Ising model on the rhombohedral lattice of chains, with J₁, J₂, J₃ and h

The infinite rhombohedral lattice of chains consists of the integer points (x, y, z) with x − y ≡ z mod 3, with metric R² = 10x² + 10xy + 10y² + z². Each site has a spin σ = ±1, and H = Σ J σᵢσⱼ − Σ h σᵢ, counting each pair once, with couplings labelled by symmetry class.

class | R² | example | pairs per site
1 | 9 | (0,0,0) to (0,0,3) | 1
2 | 11 | (0,0,0) to (1,0,1) | 3
3 | 14 | (0,0,0) to (0,1,2) | 3

Bound the ground-state energy per site, E₀, for (J₁, J₂, J₃, h) = (4, 1, 1, 5), (3, 2, 1, 15), (5, 1, 4, 3) and (−4, 3, −1, 1).

With spatial averages M = ⟨σ⟩ and C = ⟨σᵢσⱼ⟩, the energy per site is E = J₁C₁ + 3J₂C₂ + 3J₃C₃ − hM. An inequality that holds in every state of a small cluster can be averaged over all the cluster's symmetry images. That makes it a linear constraint on these moments in any configuration, periodic or not. Below, a, b, c, … are the values on a cluster's sites, in order, and brackets give the classes of their pairs. Each step adds a constraint that the last optimum violates, and minimizes E again. The steps were picked from a wider search, with the final certificate known.

For (4, 1, 1, 5), E = −5M + 4C₁ + 3C₂ + 3C₃. Term by term, E ≥ −15 at the moments (M, C₁, C₂, C₃) = (1, −1, −1, −1).
On the pair a (0,0,0), b (0,1,2) [in class 3], L₁ = ⟨(1−a)(1−b)⟩ = 1 − 2M + C₃ ≥ 0. It was −2 at the last optimum; now linear programming gives E ≥ −10 at (0, −1, −1, −1).
On the triangle a (0,0,0), b (1,0,1), c (0,0,3) [ac in class 1; ab in 2; bc in 3], ⟨(a+b+c)²⟩ = 3 + 2C₁ + 2C₂ + 2C₃ ≥ 1, as the sum is odd, so L₂ = 1 + C₁ + C₂ + C₃ ≥ 0. It was −2; now E ≥ −9 at (1, −1, −1, 1).
On (0,0,0), (0,0,3) [in class 1], L₃ = ⟨(1−a)(1−b)⟩ = 1 − 2M + C₁ ≥ 0. It was −2; now E ≥ −11/2 at (1/2, 0, −1, 0).
On (0,0,0), (1,0,1) [in class 2], L₄ = ⟨(1−a)(1−b)⟩ = 1 − 2M + C₂ ≥ 0. It was −1; now E ≥ −5 at (1/3, −1/3, −1/3, −1/3).
On the tetrahedron a (0,0,0), b (1,0,1), c (0,1,2), d (0,0,3) [ad in 1; ab, bc, cd in 2; ac, bd in 3], ⟨(a+b+c+d−1)²⟩ = 5 − 8M + 2C₁ + 6C₂ + 4C₃ ≥ 1, so L₅ = 2 − 4M + C₁ + 3C₂ + 2C₃ ≥ 0. It was −4/3; now E ≥ −23/5 at (1/5, −3/5, 1/5, −3/5).
The certificate is E + 23/5 = (3/10)L₁ + (21/10)L₂ + (8/5)L₃ + (3/10)L₅, in which no term is negative. From above, a search of periodic cells suggests σ = −1 only where z ≡ 0, 1 mod 5 (5-site cell). Per cell 4 of 5, 6 of 15 and 12 of 15 pairs are antiparallel, which matches the optimum, so E₀ = −23/5.
Relative to the ordering energy (a uniformly random configuration’s energy minus this one’s), 23/5, the gap went 226%, 117%, 96%, 20%, 8.7%, 0, and dropping one constraint reopens it to 3.3% (L₁), 30% (L₂), 23% (L₃) or 8.7% (L₅). For general couplings the multipliers are (24J₃ + h − 2J₁ − 18J₂)/10 on L₁, (6J₁ − 6J₂ + 18J₃ − 3h)/10 on L₂, (3J₁ − 3J₂ − 6J₃ + h)/5 on L₃ and (12J₂ + h − 2J₁ − 6J₃)/10 on L₅. Varying h alone, the proof holds for 2 ≤ h ≤ 12. Below 2 the structure is beaten by σ = −1 only where z ≡ 0 mod 2 (2-site cell), with moments (0, −1, −1, 1). Above 12 it is beaten by σ = −1 only where z ≡ 0 mod 4 (4-site cell), with moments (1/2, 0, 0, 0).

For (3, 2, 1, 15), E = −15M + 3C₁ + 6C₂ + 3C₃. With L₁ to L₅, E ≥ −15/2 at (1/2, 0, 0, 0).
The certificate is E + 15/2 = (3/4)L₁ + (15/8)L₃ + (21/8)L₄ + (9/8)L₅. Take σ = −1 only where z ≡ 0 mod 4 (4-site cell). Per cell 2 of 4, 6 of 12 and 6 of 12 pairs are antiparallel, which matches the optimum, so E₀ = −15/2.
Relative to the ordering energy, 15/2, dropping one constraint reopens the gap to 20% (L₁), 33% (L₃), 47% (L₄) or 20% (L₅). The simpler choice of σ = −1 only where z ≡ 0 mod 2 (2-site cell) has moments (0, −1, −1, 1), so the certificate's nonzero term is L₁ = 2, and it lies (3/4)·2 = 3/2 above the lower bound.

For (5, 1, 4, 3), E = −3M + 5C₁ + 3C₂ + 12C₃. With L₁ to L₅, E ≥ −14 at (0, −1, 1, −1).
On (0,0,0), (1,0,1), (0,1,2) [ab, bc in 2; ac in 3], (a−b+c)² ≥ 1 gives L₆ = 1 − 2C₂ + C₃ ≥ 0. It was −2; now E ≥ −12 at (0, 0, 0, −1).
The certificate is E + 12 = (17/4)L₂ + (3/4)L₅ + (7/4)L₆ + (9/2)(1 + C₃). Take σ = −1 only where z ≡ 0, 1 mod 4 (4-site cell). Per cell 2 of 4, 6 of 12 and 12 of 12 pairs are antiparallel, which matches the optimum, so E₀ = −12.
Relative to the ordering energy, 12, the gap went 17%, 0, and dropping one constraint reopens it to 42% (L₂) or 17% (L₆). Dropping just L₅ costs nothing. As M = (1/4)L₂ − (1/4)L₅ − (1/4)L₆ + (1/2)(1 + C₃), any configuration within ε of E₀ has −(1/3)ε ≤ M ≤ (1/9)ε.

For (−4, 3, −1, 1), E = −M − 4C₁ + 9C₂ − 3C₃. With L₁ to L₆, E ≥ −16 at (0, 1, −1, 1).
On the sites of L₂, (a+b−c)² ≥ 1 gives L₇ = 1 − C₁ + C₂ − C₃ ≥ 0. It was −2; now E ≥ −19/2 at (−1/2, 1, −1, −1).
On the sites of L₆, (a+b+c)² ≥ 1 gives L₈ = 1 + 2C₂ + C₃ ≥ 0. It was −2; now E ≥ −8 at (0, −1, −1, 1).
The certificate is E + 8 = (1/2)L₄ + 4L₇ + L₈ + (5/2)(1 + C₂). Take σ = −1 only where z ≡ 0 mod 2 (2-site cell). Per cell 2 of 2, 6 of 6 and 0 of 6 pairs are antiparallel, which matches the optimum, so E₀ = −8.
Relative to the ordering energy, 8, the gap went 100%, 19%, 0, and dropping one constraint reopens it to 100% (L₇) or 19% (L₈). Dropping just L₄ costs nothing. For general couplings the multipliers are h/2 on L₄, −J₁ on L₇, 3J₃ − J₁ on L₈ and (6J₁ + 6J₂ − 12J₃ − h)/2 on (1 + C₂). Varying h alone, the proof holds for 0 ≤ h ≤ 6. Above 6 the structure is beaten by σ = −1 only where z ≡ 0 mod 3 (3-site cell), with moments (1/3, 1, −1/3, −1/3).

The searches whose results were kept took 0.8 s.